An expectation value from energy bounds for a three-term power-law potential in three dimensions

(a) A particle in three dimensions has H = −∇² + V with V = r³ − r + 6/r² (ħ²/2m = 1). E₀ is its lowest energy. Enclose ⟨1/r²⟩₀, the average in the eigenstate of energy E₀.
(b) A particle in three dimensions has H = −∇² + V with V = r³ − r + 10/r² (ħ²/2m = 1). E₀ is its lowest energy with angular momentum ℓ = 1. The rest is as in (a).

Bounds are rounded outwards (lower ones down, upper ones up). Gaps and percentages come from the rounded numbers as printed.

(a) The ground state has no node, so work among radial states. Here ∇²ψ = ψ″ + 2ψ′/r, with weight r².

If H + λO ≥ e, then E₀ + λ⟨O⟩₀ ≥ e. With an upper bound on E₀, each sign of λ bounds ⟨O⟩₀ from one side. Here O = 1/r². The state ψ = r² e^(−a²r²/2) has ⟨rⁿ⁺²⟩/⟨rⁿ⟩ = (n + 7)/(2a²) and ⟨r⟩ = 16/(5√π·a), and kinetic energy 11a²/10. So ⟨H⟩ = 11a²/10 + 64/(5√π·a³) − 16/(5√π·a) + 12a²/5, which has a minimum near a = 1.22, and a = 5/4 gives E₀ ≤ 55/32 + 4096/(625√π) − 64/(25√π) + 15/4 < 7.722. That decimal is used below.

For real W(r), integrating ‖ψ′ + Wψ‖² by parts gives H = A†A + U, with A = d/dr + W and U = V + div W − W², where div W = W′ + 2W/r (it is enough to treat ψ that vanish near r = 0). As A†A ≥ 0, H ≥ inf U, and a number lies under U if the difference can be written with no negative term.

With λ = 3, V becomes r³ − r + 9/r². For W = 27r/10 − 69/20,
  div W = 81/10 − 69/(10r) and W² = 729r²/100 − 1863r/100 + 4761/400
  U = r³ − 729r²/100 + 1763r/100 − 1521/400 − 69/(10r) + 9/r²
  r²(U − 179/20) = r⁵ − 729r⁴/100 + 1763r³/100 − 5101r²/400 − 69r/10 + 9 = (r − 4/3)²[r(r − 21/8)² + (47/75)(r − 11/4)² + 127r/1600 + 199/11240] + (800/7587)(r − 227/100)² ≥ 0
so H + 3O ≥ 179/20 = 8.95. Hence ⟨O⟩₀ ≥ (179/20 − 7.722)/3 = 307/750 > 0.409.

With λ = −3, V becomes r³ − r + 3/r². For W = 7r/3 − 67/30,
  div W = 7 − 67/(15r) and W² = 49r²/9 − 469r/45 + 4489/900
  U = r³ − 49r²/9 + 424r/45 + 1811/900 − 67/(15r) + 3/r²
  r²(U − 138/25) = r⁵ − 49r⁴/9 + 424r³/45 − 3157r²/900 − 67r/15 + 3 = (r − 1)²[r(r − 2)² + (5/9)(r − 111/50)² + 131/500] + r²/300 ≥ 0
so H − 3O ≥ 138/25 = 5.52. Hence ⟨O⟩₀ ≤ (138/25 − 7.722)/(−3) = 367/500 = 0.734.

So 0.409 ≤ ⟨1/r²⟩₀ ≤ 0.734, a gap of 73% of the observable's standard deviation (0.443). Numerically (uncertified) ⟨1/r²⟩₀ ≈ 0.5726. On the same scale the lower bound misses it by 37%, and the upper by 36%.

(b) Writing ψ = rYf(r), with Y a spherical harmonic, makes f a radial function in 5 dimensions, with ∇²f = f″ + 4f′/r and weight r⁴.

The state f = r² e^(−a²r²/2) has ⟨rⁿ⁺²⟩/⟨rⁿ⟩ = (n + 9)/(2a²) and ⟨r⟩ = 128/(35√π·a), and kinetic energy 23a²/14. So ⟨H⟩ = 23a²/14 + 128/(7√π·a³) − 128/(35√π·a) + 20a²/7, which has a minimum near a = 1.25, and a = 5/4 gives E₀ ≤ 575/224 + 8192/(875√π) − 512/(175√π) + 125/28 < 10.663. That decimal is used below.

For real W(r), integrating ‖f′ + Wf‖² by parts gives H = A†A + U, with A = d/dr + W and U = V + div W − W², where div W = W′ + 4W/r (it is enough to treat f that vanish near r = 0).

With λ = 3, V becomes r³ − r + 13/r². For W = 8r/3 − 49/15,
  div W = 40/3 − 196/(15r) and W² = 64r²/9 − 784r/45 + 2401/225
  U = r³ − 64r²/9 + 739r/45 + 599/225 − 196/(15r) + 13/r²
  r²(U − 293/25) = r⁵ − 64r⁴/9 + 739r³/45 − 2038r²/225 − 196r/15 + 13 = (r − 3/2)²[(r − 5/2)²(r + 8/9) + r/30 + 11/96] + (31/800)(r − 5/2)² ≥ 0
so H + 3O ≥ 293/25 = 11.72. Hence ⟨O⟩₀ ≥ (293/25 − 10.663)/3 = 1057/3000 > 0.352.

With λ = −3, V becomes r³ − r + 7/r². For W = 29r/12 − 29/12,
  div W = 145/12 − 29/(3r) and W² = 841r²/144 − 841r/72 + 841/144
  U = r³ − 841r²/144 + 769r/72 + 899/144 − 29/(3r) + 7/r²
  r²(U − 11845/1296) = r⁵ − 841r⁴/144 + 769r³/72 − 1877r²/648 − 29r/3 + 7 = (r − 4/3)²[r(r − 2)² + (119/144)(r − 769/357)² + 4307/51408] + 25/729 ≥ 0
so H − 3O ≥ 11845/1296 > 9.139. Hence ⟨O⟩₀ ≤ (11845/1296 − 10.663)/(−3) < 0.508.

So 0.352 ≤ ⟨1/r²⟩₀ ≤ 0.508, a gap of 60% of the observable's standard deviation (0.260). Numerically (uncertified) ⟨1/r²⟩₀ ≈ 0.4344. On the same scale the lower bound misses it by 32%, and the upper by 28%.